Combining N-representability conditions on a budget: 8 electrons in 6 orbitals of the molecule S=CS

The molecule CH₂S₂ (SMILES S=CS, with its heavy atoms numbered from the left). Bond lengths in Å: S1–C 1.62; C–S3 1.73. We keep 8 electrons in 6 localized RHF/6-31G* orbitals, and freeze the other 32. Filled in the mean field: 1 = σ(C–S3), 2 = sp(S3), 3 = p(S3), 4 = π(S1–C). Empty: 5 = π*(S1–C), 6 = σ*(C–S3).

H = Σ h_pq E_pq + ½ Σ (pq|rs)(E_pq E_rs − δ_qr E_ps), where E_pq = a_p†a_q + b_p†b_q, and a and b annihilate up and down electrons. Our bounds are for this finite model, defined by these rounded integrals, with h_pq = h_qp, (pq|rs) = (qp|rs) = (rs|pq) and all others zero. Repulsion integrals under 8 were replaced by their mean field. All energies are in millihartree.
h11 = −3579, h22 = −3154, h33 = −2872, h44 = −2214, h55 = −2294, h66 = −2663, h12 = −198, h16 = 55, h26 = 169, h34 = −137, h35 = −84, h45 = 380
(11|11) = 661, (11|22) = 366, (11|33) = 405, (11|44) = 306, (11|55) = 398, (11|66) = 544, (22|22) = 582, (22|33) = 436, (22|44) = 181, (22|55) = 233, (22|66) = 384, (33|33) = 443, (33|44) = 216, (33|55) = 268, (33|66) = 383, (44|44) = 408, (44|55) = 385, (44|66) = 293, (55|55) = 439, (55|66) = 381, (66|66) = 504
(12|12) = 17, (13|13) = 32, (14|14) = 10, (15|15) = 20, (16|16) = 125, (23|23) = 72, (25|25) = 9, (26|26) = 44, (34|34) = 9, (35|35) = 35, (36|36) = 20, (45|45) = 108, (56|56) = 22
(11|12) = 26, (11|16) = 50, (11|26) = −66, (11|34) = 38, (11|35) = −11, (11|45) = −108, (22|16) = −82, (22|26) = 15, (22|35) = 69, (22|45) = −44, (33|12) = 18, (33|16) = −55, (33|26) = −18, (33|34) = 9, (33|35) = 54, (33|45) = −50, (44|16) = 64, (44|26) = −25, (44|35) = −50, (44|45) = 11, (55|16) = 92, (55|26) = −34, (55|34) = 23, (55|35) = −51, (55|45) = −66, (66|12) = 12, (66|16) = 46, (66|26) = −39, (66|34) = 28, (66|45) = −99
(12|16) = −16, (12|26) = −23, (13|14) = 12, (13|15) = −12, (13|23) = 22, (13|25) = 8, (13|36) = −17, (13|56) = −17, (14|15) = −13, (14|56) = −13, (15|46) = −10, (15|56) = 18, (16|26) = −10, (16|34) = 15, (16|35) = −47, (16|45) = −40, (23|25) = 25, (23|36) = −17, (26|35) = 9, (26|45) = 13, (34|45) = −28, (35|45) = 8, (46|56) = −11

What is the best lower bound on the energy E of the lowest singlet that we can find, if the conditions that we add to P, Q and G may cost 500 in all? The variational 2-RDM (two-electron reduced density matrix) lower bound, or bootstrap, is a semidefinite program. Its unknowns are the one- and two-body moments (expectation values), and it minimizes ⟨H⟩ under conditions that the true state meets. The moments that it finds, the minimizer, need not be those of any state. They can be taken real, and averaged over spin rotations and the changes of orbitals' signs that leave H unchanged. We start with the sum rules ⟨N⟩ = 8, ⟨E_pq N⟩ = 8⟨E_pq⟩ and ⟨S²⟩ = 0, and with ⟨O†O⟩ ≥ 0 for every O that removes two electrons (the P condition), adds two (Q) or moves one (G).

For orbital 1, say, α1 = a1†a1, β1 = b1†b1, α1′ = 1 − α1, n1 = E11, m1 = 2 − n1, S1 is its spin, and z1 and d1 project on zero and double occupation. A configuration lists the number of electrons in each orbital. The upper bound comes from a trial state, here the lowest singlet eigenvector, at −14227.919. Its main configurations, with their weights rounded down, are 222200 94.6%, 222020 3.2%, 022202 0.52%, 121211 0.50%, 222110 0.25%, 122111 0.24%. Numbers are computed in floating point unless they are called proved. Proved bounds are rounded outwards. Unproved energies and gains can be off by 1 in their last digit, as we round them so that they add up. Working uses the printed numbers, an expectation value given without working uses the unrounded moments, and a 0 may be a small number rounded.

P, Q and G give −14229.743, which leaves a gap of 1.824. We show a few of the moments, rounded, in units of 10⁻⁴. We mostly pick ones that differ a lot from the trial state's, or that a test below depends on.
moment | meaning | trial state | minimizer
z1 | σ(C–S3) empty | 58 | 70
z4 | π(S1–C) empty | 330 | 347
m1m4 | holes in σ(C–S3) times holes in π(S1–C) | 38 | 93
m4n5 | holes in π(S1–C) times electrons in π*(S1–C) | 1382 | 1446
n5n6 | electrons in π*(S1–C) times electrons in σ*(C–S3) | 106 | 179
E61² | a pair from σ(C–S3) to σ*(C–S3) | −1480 | −1584
E41E65 | electrons from σ(C–S3) to π(S1–C) and from π*(S1–C) to σ*(C–S3) | 219 | 303
Against the trial state, the minimizer changes the terms of H that move no electrons by +2.89. Among the others, it saves most on moving a pair from σ(C–S3) to σ*(C–S3) (−1.31), then a pair from π(S1–C) to π*(S1–C) (−0.80), then two electrons from σ(C–S3) and π(S1–C) to π*(S1–C) and σ*(C–S3) (−0.70).

Erdahl's T1 condition is ⟨O†O + OO†⟩ ≥ 0 for any sum O of products of three annihilators. The three-body terms cancel. T2 is like T1, but for products of a creator followed by two annihilators. The negative eigenvalues of the whole T1 matrix, over spin orbitals, add up to −207 in those units, with most weight on products of the orbitals 455 (15%), 166 (14%), 456 (11%) and 156 (8%). Those of T2 add up to −1685, led by 1†45 (7%), 4†16 (6%), 6†45 (5%) and 4†45 (5%).

To find the numbered tests, we scan thousands of simple inequalities at the minimizer, and pick a few that it breaks, favouring short ones with a large estimated gain.

(1) This tests the amplitude for moving two electrons from σ(C–S3) and π*(S1–C) to π(S1–C) and σ*(C–S3) with the T2 operators u = b4†a4a5, v = b4†a1a6 and w = b1†a4a6, writing (u,v) for ⟨u†v + vu†⟩.
(u,u) = ⟨α4β4′α5 + α4′β4α5′⟩ = ⟨½ m4 − z4 + ⅔ S4·S5⟩ = ½(744) − 347 + ⅔(−32) ≈ 3.7
(v,v) = ⟨α1β4′α6 + α1′β4α6′⟩ = ⟨½ m1 − ¼ m1m4 − ¼ m1n6 + ¼ m4n6 + ⅓ S1·S4 + ⅓ S1·S6 + ⅓ S4·S6⟩ = ½(214) − ¼(93) − ¼(367) + ¼(100) + ⅓(−14) + ⅓(−46) + ⅓(10) ≈ 0.3
(w,w) = ⟨β1′α4α6 + β1α4′α6′⟩ = ⟨½ m4 − ¼ m1m4 + ¼ m1n6 − ¼ m4n6 + ⅓ S1·S4 + ⅓ S1·S6 + ⅓ S4·S6⟩ = ½(744) − ¼(93) + ¼(367) − ¼(100) + ⅓(−14) + ⅓(−46) + ⅓(10) ≈ 399
(u,v) = ⟨a1†a6†a5a4⟩ = ⟨⅙ E14E65 − ⅙ E64E15⟩ = ⅙(10) − ⅙(10) = 0
(u,w) = ⟨−a6†b4†b1a5⟩ = ⟨−⅓ E41E65 − ⅙ E61E45⟩ = −⅓(303) − ⅙(−217) ≈ −65
(v,w) = ⟨−a4†b4†b1a1⟩ = ⟨−½ E41²⟩ = −½(68) = −34
For O = 6u + 4v + w, (O,O) = 36(3.7) + 16(0.3) + 399 + 48(0) + 12(−65) + 8(−34) = −515, which is impossible. The trial state gives 118. Mixing in 515/633 ≈ 81% of the trial state would repair it, so alone it can close at most that much of the gap.

(2) This tests the amplitude for moving two electrons from σ(C–S3) and π*(S1–C) to π(S1–C) and σ*(C–S3) with the T2 operators u = E41a6, v = E46a1 and w = E56a6.
(u,u) = ⟨m1 − ½ m1m4 − ½ m1n6 + ½ m4n6 − 2 S1·S4⟩ = 214 − ½(93) − ½(367) + ½(100) − 2(−14) = 62
(v,v) = ⟨m1 − ½ m1m4 − ½ m1n6 + ½ m4n6 − 2 S4·S6⟩ = 214 − ½(93) − ½(367) + ½(100) − 2(10) = 14
(w,w) = ⟨½ n5 + d6 − ½ n5n6⟩ = ½(844) + 86 − ½(179) = 418.5
(u,v) = ⟨−½ m1 + ¼ m1m4 + ¼ m1n6 − ¼ m4n6 + S1·S4 − S1·S6 + S4·S6⟩ = −½(214) + ¼(93) + ¼(367) − ¼(100) + (−14) − (−46) + 10 = 25
(u,w) = ⟨½ E41E65⟩ = ½(303) = 151.5
(v,w) = ⟨−½ E41E65 − ½ E61E45⟩ = −½(303) − ½(−217) = −43
For O = 2u − 2v − w, (O,O) = 4(62) + 4(14) + 418.5 − 8(25) − 4(151.5) + 4(−43) = −255.5, which is impossible. The trial state gives 187.

(3) This tests the amplitude for moving an electron from σ(C–S3) to σ*(C–S3) with the T2 operators u = E64a5, v = E14a5 and w = E14a3.
(u,u) = ⟨n5 − ½ m4n5 + ½ m4n6 − ½ n5n6 − 2 S4·S6⟩ = 844 − ½(1446) + ½(100) − ½(179) − 2(10) = 61.5
(v,v) = ⟨m4 − ½ m1m4 + ½ m1n5 − ½ m4n5 − 2 S1·S4⟩ = 744 − ½(93) + ½(145) − ½(1446) − 2(−14) = 75
(w,w) = ⟨m1 − ½ m1m3 − ½ m1m4 + ½ m3m4 − 2 S1·S4⟩ = 214 − ½(57) − ½(93) + ½(5) − 2(−14) = 169.5
(u,v) = ⟨−½ E61n5 + E64E41⟩ = −½(−103) + 8 = 59.5
(u,w) = ⟨−½ E61E35⟩ = −½(−160) = 80
(v,w) = ⟨½ E53m1 − ½ E53m4⟩ = ½(17) − ½(−8) = 12.5
For O = 5u − 3v − 2w, (O,O) = 25(61.5) + 9(75) + 4(169.5) − 30(59.5) − 20(80) + 12(12.5) = −344.5, which is impossible. The trial state gives 886.

(4) This tests the amplitude for moving two electrons from σ(C–S3) and π*(S1–C) to π(S1–C) and σ*(C–S3) with the T2 operators u = b1†a1a6, v = b1†a4a5 and w = b4†a1a5.
(u,u) = ⟨α1β1′α6 + α1′β1α6′⟩ = ⟨½ m1 − z1 + ⅔ S1·S6⟩ = ½(214) − 70 + ⅔(−46) ≈ 6.3
(v,v) = ⟨β1′α4α5 + β1α4′α5′⟩ = ⟨½ m4 − ¼ m1m4 + ¼ m1n5 − ¼ m4n5 + ⅓ S1·S4 + ⅓ S1·S5 + ⅓ S4·S5⟩ = ½(744) − ¼(93) + ¼(145) − ¼(1446) + ⅓(−14) + ⅓(10) + ⅓(−32) = 11.5
(w,w) = ⟨α1β4′α5 + α1′β4α5′⟩ = ⟨½ m1 − ¼ m1m4 − ¼ m1n5 + ¼ m4n5 + ⅓ S1·S4 + ⅓ S1·S5 + ⅓ S4·S5⟩ = ½(214) − ¼(93) − ¼(145) + ¼(1446) + ⅓(−14) + ⅓(10) + ⅓(−32) = 397
(u,v) = ⟨a1†a6†a5a4⟩ = ⟨⅙ E14E65 − ⅙ E64E15⟩ = ⅙(10) − ⅙(10) = 0
(u,w) = ⟨−a6†b4†b1a5⟩ = ⟨−⅓ E41E65 − ⅙ E61E45⟩ = −⅓(303) − ⅙(−217) ≈ −65
(v,w) = ⟨−a4†b4†b1a1⟩ = ⟨−½ E41²⟩ = −½(68) = −34
For O = 6u + 2v + w, (O,O) = 36(6.3) + 4(11.5) + 397 + 24(0) + 12(−65) + 4(−34) ≈ −246, which is impossible. The trial state gives 212.

T2′ extends T2 by letting each of its two squares add its own single annihilators, on any of the same orbitals, to O. Three sets in braces give the orbitals for each of O's three factors. Doublet or quartet limits O to that spin. We can ask that a few orbitals have a positive reduced density matrix, with only the electron numbers and spins that the other orbitals can complete. Its higher moments are new unknowns, shared with any other condition on those orbitals.
A condition's cost is its number of Lagrange multipliers: one for an equation or inequality, and r(r + 1)/2 for each spin block with r rows, which makes 2034 for P, Q and G. Its least eigenvalue is that of its matrix at the current minimizer, in the moments' units, with a row for each distinct product of operators. Its gain is the rise in the bound when we add it and solve again. A density matrix has a row for each allowed state. Higher moments are chosen to make the least eigenvalue as large as possible, even where kept conditions share them.
These are the candidates, each tried on its own. Some come from the tests. The others are of types drawn at random, with any orbitals picked from many choices for a large estimated gain, at this minimizer or at the one with another candidate added.
condition | cost | least eigenvalue | gain
(a) (1) alone | 1 | – | 0.275
(b) (4) with any coefficients | 6 | −6.3 | 0.107
(c) density matrix of {3,4,5} | 91 | −0.81 | 0.139
(d) density matrix of {1,4,6} | 91 | −1.6 | 0.489
(e) T2′ on {4}†{1,6}{4,5} | 146 | −14 | 0.070
(f) T2 on {1,6}†{4,5}{3,4,5} | 157 | −18 | 0.424
(g) T1 on {6}{1,2,3,5}{1,2,3,5} | 157 | −5.6 | 0.081
(h) quartet T1 | 210 | 0.73 | 0.000

Do the gains add? We try some pairs.
conditions | cost | sum of their gains | gain together
(a) and (g) | 158 | 0.356 | 0.315
(a) and (h) | 211 | 0.275 | 0.275
(b) and (d) | 97 | 0.596 | 0.489
(b) and (e) | 152 | 0.177 | 0.150
(b) and (f) | 163 | 0.531 | 0.432
(b) and (g) | 163 | 0.188 | 0.237
(c) and (g) | 248 | 0.220 | 0.171
(d) and (f) | 248 | 0.913 | 0.645
(d) and (g) | 248 | 0.570 | 0.503
(d) and (h) | 301 | 0.489 | 0.489
(e) and (f) | 303 | 0.494 | 0.424
(e) and (g) | 303 | 0.151 | 0.147
Of these pairs, (d) and (f) overlap most, by 0.268. (b) and (g) help each other most, by 0.049.

These are all the combinations that fit the budget and leave no room for another candidate.
conditions | cost | sum of their gains | gain together
(a), (b), (c), (d), (e) and (f) | 492 | 1.504 | 0.761
(a), (b), (c), (d), (e) and (g) | 492 | 1.161 | 0.657
(a), (b), (c), (d) and (h) | 399 | 1.010 | 0.657
(a), (b), (c), (e) and (h) | 454 | 0.591 | 0.477
(a), (b), (c), (f) and (g) | 412 | 1.026 | 0.644
(a), (b), (c), (f) and (h) | 465 | 0.945 | 0.604
(a), (b), (c), (g) and (h) | 465 | 0.602 | 0.487
(a), (b), (d), (e) and (h) | 454 | 0.941 | 0.543
(a), (b), (d), (f) and (g) | 412 | 1.376 | 0.673
(a), (b), (d), (f) and (h) | 465 | 1.295 | 0.660
(a), (b), (d), (g) and (h) | 465 | 0.952 | 0.551
(a), (b), (e), (f) and (g) | 467 | 0.957 | 0.553
(a), (c), (d), (f) and (g) | 497 | 1.408 | 0.766
We keep (a), (c), (d), (f) and (g). Adding up the separate gains would have chosen (a), (b), (c), (d), (e) and (f), and lost 0.005.

The gap is now 1.058. What is still wrong with the minimizer?
moment | meaning | trial state | minimizer
n5 | electrons in π*(S1–C) | 812 | 839
z2 | sp(S3) empty | 7 | 9
n5n6 | electrons in π*(S1–C) times electrons in σ*(C–S3) | 106 | 143
S2·S5 | spin correlation of sp(S3) and π*(S1–C) | 1 | −2
E61² | a pair from σ(C–S3) to σ*(C–S3) | −1480 | −1521
Against the trial state, the minimizer changes the terms of H that move no electrons by +2.25. Among the others, it saves most on moving a pair from σ(C–S3) to σ*(C–S3) (−0.51), then two electrons from σ(C–S3) and π(S1–C) to π*(S1–C) and σ*(C–S3) (−0.33), then two electrons from σ(C–S3) and p(S3) to π*(S1–C) and σ*(C–S3) (−0.33).

The negative eigenvalues of T1 add up to −86, led by 456 (15%), 166 (15%), 455 (12%) and 116 (8%). Those of T2 add up to −912, led by 1†45 (5%), 5†16 (4%), 6†45 (4%) and 4†45 (3%).

(5) This tests the amplitude for moving an electron from σ(C–S3) to sp(S3) with the T2 operators u = b2†a2a5, v = b1†a2a5 and w = b2†a1a5.
(u,u) = ⟨α2β2′α5 + α2′β2α5′⟩ = ⟨½ m2 − z2 + ⅔ S2·S5⟩ = ½(34) − 9 + ⅔(−2) ≈ 6.7
(v,v) = ⟨β1′α2α5 + β1α2′α5′⟩ = ⟨½ m2 − ¼ m1m2 + ¼ m1n5 − ¼ m2n5 + ⅓ S1·S2 + ⅓ S1·S5 + ⅓ S2·S5⟩ = ½(34) − ¼(11) + ¼(121) − ¼(29) + ⅓(−3) + ⅓(9) + ⅓(−2) ≈ 39
(w,w) = ⟨α1β2′α5 + α1′β2α5′⟩ = ⟨½ m1 − ¼ m1m2 − ¼ m1n5 + ¼ m2n5 + ⅓ S1·S2 + ⅓ S1·S5 + ⅓ S2·S5⟩ = ½(211) − ¼(11) − ¼(121) + ¼(29) + ⅓(−3) + ⅓(9) + ⅓(−2) ≈ 81
(u,v) = ⟨b2†b1α2′ − b2†b1α5⟩ = ⟨½ m2E21 − ⅓ E21n5 − ⅙ E51E25⟩ = ½(10) − ⅓(36) − ⅙(−10) ≈ −5.3
(u,w) = ⟨−a2†a1 + a2†a1β2′ + a2†a1α5⟩ = ⟨−½ E21 + ½ m2E21 + ⅙ E21n5 − ⅙ E51E25⟩ = −½(63) + ½(10) + ⅙(36) − ⅙(−10) ≈ −18.8
(v,w) = ⟨−a2†b2†b1a1⟩ = ⟨−½ E21²⟩ = −½(46) = −23
For O = 3u + v + w, (O,O) = 9(6.7) + 39 + 81 + 6(−5.3) + 6(−18.8) + 2(−23) = −10.3, which is impossible. The trial state gives 9.7.

Leaving out each addition in turn would lose 0.002, 0.093, 0.123, 0.109 and 0.005. For comparison, P, Q and G would leave 0.750 with all of T1 at a cost of 2695, or 0.040 with all of T2′ at a cost of 30201.

For the conditions that we kept, the Lagrange multipliers write H as a constant plus terms with nonnegative expectation values (a sum-of-squares certificate, too long to print). Rounding them and the trial state, checking in exact arithmetic and rounding the result outwards proves −14228.978 ≤ E ≤ −14227.918.
Evaluating the certificate in the trial state shows where the remaining gap is, rounded so as to add up: 0.043 in P, 0.179 in Q, 0.587 in G, 0.016 in (1), 0.039 in the density matrix of {3,4,5}, 0.059 in the density matrix of {1,4,6}, 0.111 in T2 on {1,6}†{4,5}{3,4,5} and 0.024 in T1 on {6}{1,2,3,5}{1,2,3,5}.